Weighted cluster bounds for the extended Hubbard model on a chain with four-rings and five sites per cell at n = 1

Spin-½ electrons move on an infinite one-dimensional lattice with sites A, B, C, D and E in each cell. Each cell's bonds, with the far end's cell offset in brackets, are of four types:
  α: A–C, B–D
  β: A–D
  γ: B–C
  δ: B–E, E–C(1)
Coordination numbers are 2 for A, D and E, and 3 for B and C.

  H = Σ_bonds [−t T_ij + V q_i q_j] + Σ_sites (U/2) q_i²,

with T_ij = Σ_σ (c†_iσ c_jσ + h.c.) and q_i = n_i − 1. Here t = 1, V = 2 and U = 12. There is n = 1 electron per site, and e is the ground-state energy per site. How well do clusters of 2 to 8 sites bound e from below?

Bounds are rounded outwards (lower ones down, upper ones up), and levels are rounded down unless marked “about”. Unless stated otherwise, gaps and percentages come from the printed numbers.

Single bonds. Sharing each site's terms equally among its bonds writes H as a sum of two-site operators h.
  α, 2 per cell (1 = A, 2 = C): h = −T_12 + 2 q_1 q_2 + 3 q_1² + 2 q_2². With N = 0 to 4 electrons the lowest levels are 7, 2.5 − 0.5√5 ≥ 1.3819, −1, 2.5 − 0.5√5 ≥ 1.3819 and 7.
  β, 1 per cell (1 = A, 2 = D): h = −T_12 + 2 q_1 q_2 + 3(q_1² + q_2²). The levels are 8, 2, 2 − 2√2 ≥ −0.8285, 2 and 8.
  γ, 1 per cell (1 = B, 2 = C): h = −T_12 + 2 q_1 q_2 + 2(q_1² + q_2²). The levels are 6, 1, 1 − √5 ≥ −1.2361, 1 and 6.
  δ, 2 per cell (1 = B, 2 = E): h = −T_12 + 2 q_1 q_2 + 2 q_1² + 3 q_2². The levels are 7, 2.5 − 0.5√5 ≥ 1.3819, −1, 2.5 − 0.5√5 ≥ 1.3819 and 7.
The minima add, so e ≥ [2 × (−1) − 0.8285 − 1.2361 + 2 × (−1)]/5 ≥ −1.2130.

Upper bounds come from trial states. Uncorrelated sites, filled at random so as to minimize just the on-site terms, have energy 0. A Hartree–Fock state in a doubled cell (local spins up to 0.48, hardly any net spin) gives e ≤ −0.23396. Matrix-product states of bond dimension 16, 40 and 100 give e ≤ −0.29301, −0.29725 and −0.29752. A gap is the distance from a lower bound to −0.29752, relative to the energy 0.29752 gained over the uncorrelated sites.

Anderson's clusters. Averaging a ground state over the lattice's symmetries keeps its energy and gives equivalent terms equal means. The equivalent sites are A ~ D and B ~ C. So if a cluster operator h has the same total coefficient, for each type of term, as one cell of H, then 5e = ⟨h⟩, which is at least the lowest level λ of h over all sectors of particle number and Sᶻ. Particle–hole symmetry makes a chemical potential unnecessary. A cluster's means refer to the lowest state of h, or to a mixture if there are several. Several clusters (I, II, …) may share h, and then their λ add. In equal sharing, each of them counts once for every symmetric copy that it has per cell. The table gives the lower bound on e when each total is shared equally, and when the shares are optimized. Sites are named by position, so B1 is site B of cell 1.
row | sites | shape | bonds | largest sector | equal weights | optimized | gap | seconds
(a) | A0 B0 D0; B0 C0 E0; A0 B0 C0 | path; path; path | 1α 1β; 1γ 1δ; 1α 1γ | 9 | −0.85775 | −0.59001 | 98% | 0.2
(b) | A0 B0 D0; B0 C0 E0; B0 E0 C1 | path; path; path | 1α 1β; 1γ 1δ; 2δ | 9 | −0.79470 | −0.54240 | 82% | 0.1
(c) | B0 C0 D0 E0; A0 B0 C0 D0; B0 D0 E0 C1 | star; 4-ring; path | 1α 1γ 1δ; 2α 1β 1γ; 1α 2δ | 36 | −0.62877 | −0.36356 | 22% | 0.4
(d) | A0 B0 C0 D0 E0; A0 B0 D0 E0 C1 | 4-ring, one dangling site; path | 2α 1β 1γ 1δ; 1α 1β 2δ | 100 | −0.45319 | −0.33636 | 13% | 0.6
(e) | A0 B0 C0 D0 E0; B0 C0 D0 E0 C1 | 4-ring, one dangling site; tree | 2α 1β 1γ 1δ; 1α 1γ 2δ | 100 | −0.45533 | −0.33107 | 11% | 0.6
(f) | A0 B0 C0 D0 E0 C1 | 4-ring, two dangling sites | 2α 1β 1γ 2δ | 400 | −0.39597 | −0.31748 | 6.7% | 0.5
(g) | A0 B0 C0 D0 E0 A1 C1 | 4-ring, three dangling sites | 3α 1β 1γ 2δ | 1225 | −0.41157 | −0.31583 | 6.2% | 2
(h) | B0 E0 A1 B1 C1 D1 E1 | 4-ring, three dangling sites | 2α 1β 1γ 3δ | 1225 | −0.37062 | −0.30503 | 2.5% | 2
(i) | B0 E0 A1 B1 C1 D1 E1 C2 | 4-ring, four dangling sites | 2α 1β 1γ 4δ | 4900 | −0.40929 | −0.30434 | 2.3% | 10
With equal weights (g) and (i) each lose to some smaller cluster. Optimized, (c) with 4 sites beats every equal-weight row.

Number the sites as listed, from 1. Row (a) has bonds α 23, β 13 in I, γ 12, δ 13 in II and α 13, γ 23 in III. Its optimized weights round to
  h on I = −1.9 T_23 − T_13 + 11.85 q_3² + 2.49 q_2² + 3.89 q_2 q_3 + 2 q_1 q_3.
  h on II = −0.96 T_12 − 2 T_13 + 8.99 q_1² − 0.02 q_2² + 6 q_3² + 1.83 q_1 q_2 + 4 q_1 q_3.
  h on III = −0.1 T_13 − 0.04 T_23 + 0.15 q_1² + 0.54 q_3² + 0.11 q_1 q_3 + 0.17 q_2 q_3.
With 0, 1, 2, … electrons the lowest levels are about 20.23, 2.12, −1.413, −1.409, −1.413, 2.12, 20.23 on I; 20.80, 5.20, −1.467, −1.473, −1.467, 5.20, 20.80 on II; 0.97, 0.13, −0.071, −0.069, −0.071, 0.13, 0.97 on III. The proved minima give e ≥ [−1.41259 − 1.47255 − 0.07130]/5 ≥ −0.59129. A separate certificate, not shown, has less rounded coefficients, and its own minima over all particle numbers give −0.59001.

Row (b) has bonds α 23, β 13 in I, γ 12, δ 13 in II and δ 12 23 in III. Its optimized weights round to
  h on I = −2 T_23 − T_13 + 12 q_3² + 3.17 q_2² + 4 q_2 q_3 + 2 q_1 q_3.
  h on II = −T_12 − 1.17 T_13 + 7.9 q_1² + 0.56 q_2² + 0.88 q_3² + 2 q_1 q_2 − 0.09 q_1 q_3.
  h on III = −0.83(T_12 + T_23)/2 + 0.37(q_1² + q_3²)/2 + 5.12 q_2² + 4.09(q_1 q_2 + q_2 q_3)/2.
The levels are about 21.17, 2.75, −1.444, −1.444, −1.444, 2.75, 21.17 on I; 11.25, 1.16, −0.44, −0.935, −0.44, 1.16, 11.25 on II; 9.58, 0.32, −0.334, −0.333, −0.334, 0.32, 9.58 on III. The proved minima give e ≥ [−1.44422 − 0.93517 − 0.33448]/5 ≥ −0.54278. A separate certificate with less rounded coefficients gives −0.54240.

Row (f) has bonds α 13 24, β 14, γ 23, δ 25 56. Its optimized weights round to
  h = −0.45 T_13 − 1.55 T_24 − T_14 − T_23 − 1.58 T_25 − 0.42 T_56 + 2.94 q_1² + 9.06 q_4² + 11.66 q_2² + 0.42 q_3² − 0.08 q_6² + 6 q_5² − 0.73 q_1 q_3 + 4.73 q_2 q_4 + 2 q_1 q_4 + 2 q_2 q_3 + 2.36 q_2 q_5 + 1.64 q_5 q_6.
The levels are about 42.00, 20.55, 8.93, 1.38, −1.10, −1.587, −1.587, −1.587, −1.10, 1.38, 8.93, 20.55, 42.00. The proved minimum gives e ≥ −1.58746/5 ≥ −0.31750. A separate certificate with less rounded coefficients gives −0.31748.

Row (h) has bonds α 35 46, β 36, γ 45, δ 12 25 47. In its certificate, h is the sum over rows of the coefficient times the average of the operators.
operators | equal share | mean at equal shares (uncertified) | optimized coefficient, rounded
T_ij on α bonds, total −2:
  T_35 | 1/2 | 0.56 | −1.159
  T_46 | 1/2 | 0.53 | −0.841
T_ij on δ bonds, total −2:
  T_12 | 1/3 | 0.80 | −0.422
  T_25 | 1/3 | 0.36 | −1.074
  T_47 | 1/3 | 0.48 | −0.504
q_i² on A and D, total 12:
  q_3² | 1/2 | 0.05 | 6.246
  q_6² | 1/2 | 0.05 | 5.754
q_i² on B and C, total 12:
  q_1² | 1/3 | 0.05 | −0.036
  q_4² | 1/3 | 0.10 | 4.596
  q_5² | 1/3 | 0.10 | 7.44
q_i² on E, total 6:
  q_2² | 1/2 | 0.06 | 6.014
  q_7² | 1/2 | 0.03 | −0.014
q_i q_j on α bonds, total 4:
  q_3 q_5 | 1/2 | −0.03 | 1.985
  q_4 q_6 | 1/2 | −0.03 | 2.015
q_i q_j on δ bonds, total 4:
  q_1 q_2 | 1/3 | −0.04 | 1.665
  q_2 q_5 | 1/3 | −0.02 | 2.738
  q_4 q_7 | 1/3 | −0.02 | −0.403
The terms that leave no choice add −T_36 − T_45 + 2 q_3 q_6 + 2 q_4 q_5.
The levels are about 42.00, 27.11, 16.60, 8.59, 2.48, −1.44, −1.525, −1.525, −1.525, −1.44, 2.48, 8.59, 16.60, 27.11, 42.00. The proved minimum gives e ≥ −1.52511/5 ≥ −0.30503. Equal weights let ⟨T_12⟩ exceed ⟨T_25⟩ by 0.44, and the optimum brings both to about 0.52.

Reweighting (h) gains 0.06559, or 90% of its gap at equal weights. By the unrounded bounds of separate runs, reweighting only q_i² gives 68% of that gain, only T_ij gives 9% and only q_i q_j gives 5%. Reweighting all but q_i² gives 12%, all but T_ij gives 94% and all but q_i q_j gives 99%.

The gap 0.00751 of (h) splits among the terms of H by the difference of their uncertified means:
term | coefficient per site | mean in the bound | in the best trial state | part of the gap
T_ij on α bonds | −0.4 | 0.43582 | 0.43541 | 0.00016
T_ij on β bonds | −0.2 | 0.55681 | 0.55541 | 0.00028
T_ij on γ bonds | −0.2 | 0.41794 | 0.40160 | 0.00327
T_ij on δ bonds | −0.4 | 0.52136 | 0.48765 | 0.01348
q_i² on A and D | 2.4 | 0.04664 | 0.04630 | −0.00082
q_i² on B and C | 2.4 | 0.06409 | 0.06113 | −0.00710
q_i² on E | 1.2 | 0.05004 | 0.04699 | −0.00366
q_i q_j on α bonds | 0.8 | −0.01949 | −0.01954 | −0.00004
q_i q_j on β bonds | 0.4 | −0.02561 | −0.02556 | 0.00002
q_i q_j on γ bonds | 0.4 | −0.01854 | −0.01770 | 0.00034
q_i q_j on δ bonds | 0.8 | −0.02467 | −0.02273 | 0.00155
These approximate parts add up to 0.00748.

Result: −0.30434 ≤ e ≤ −0.29752, a gap of 2.3%. The lower bound comes from row (i), by a separate certificate that is not shown. The best mean-field energy found, −0.23396, is too high by 0.06356 to 0.07038.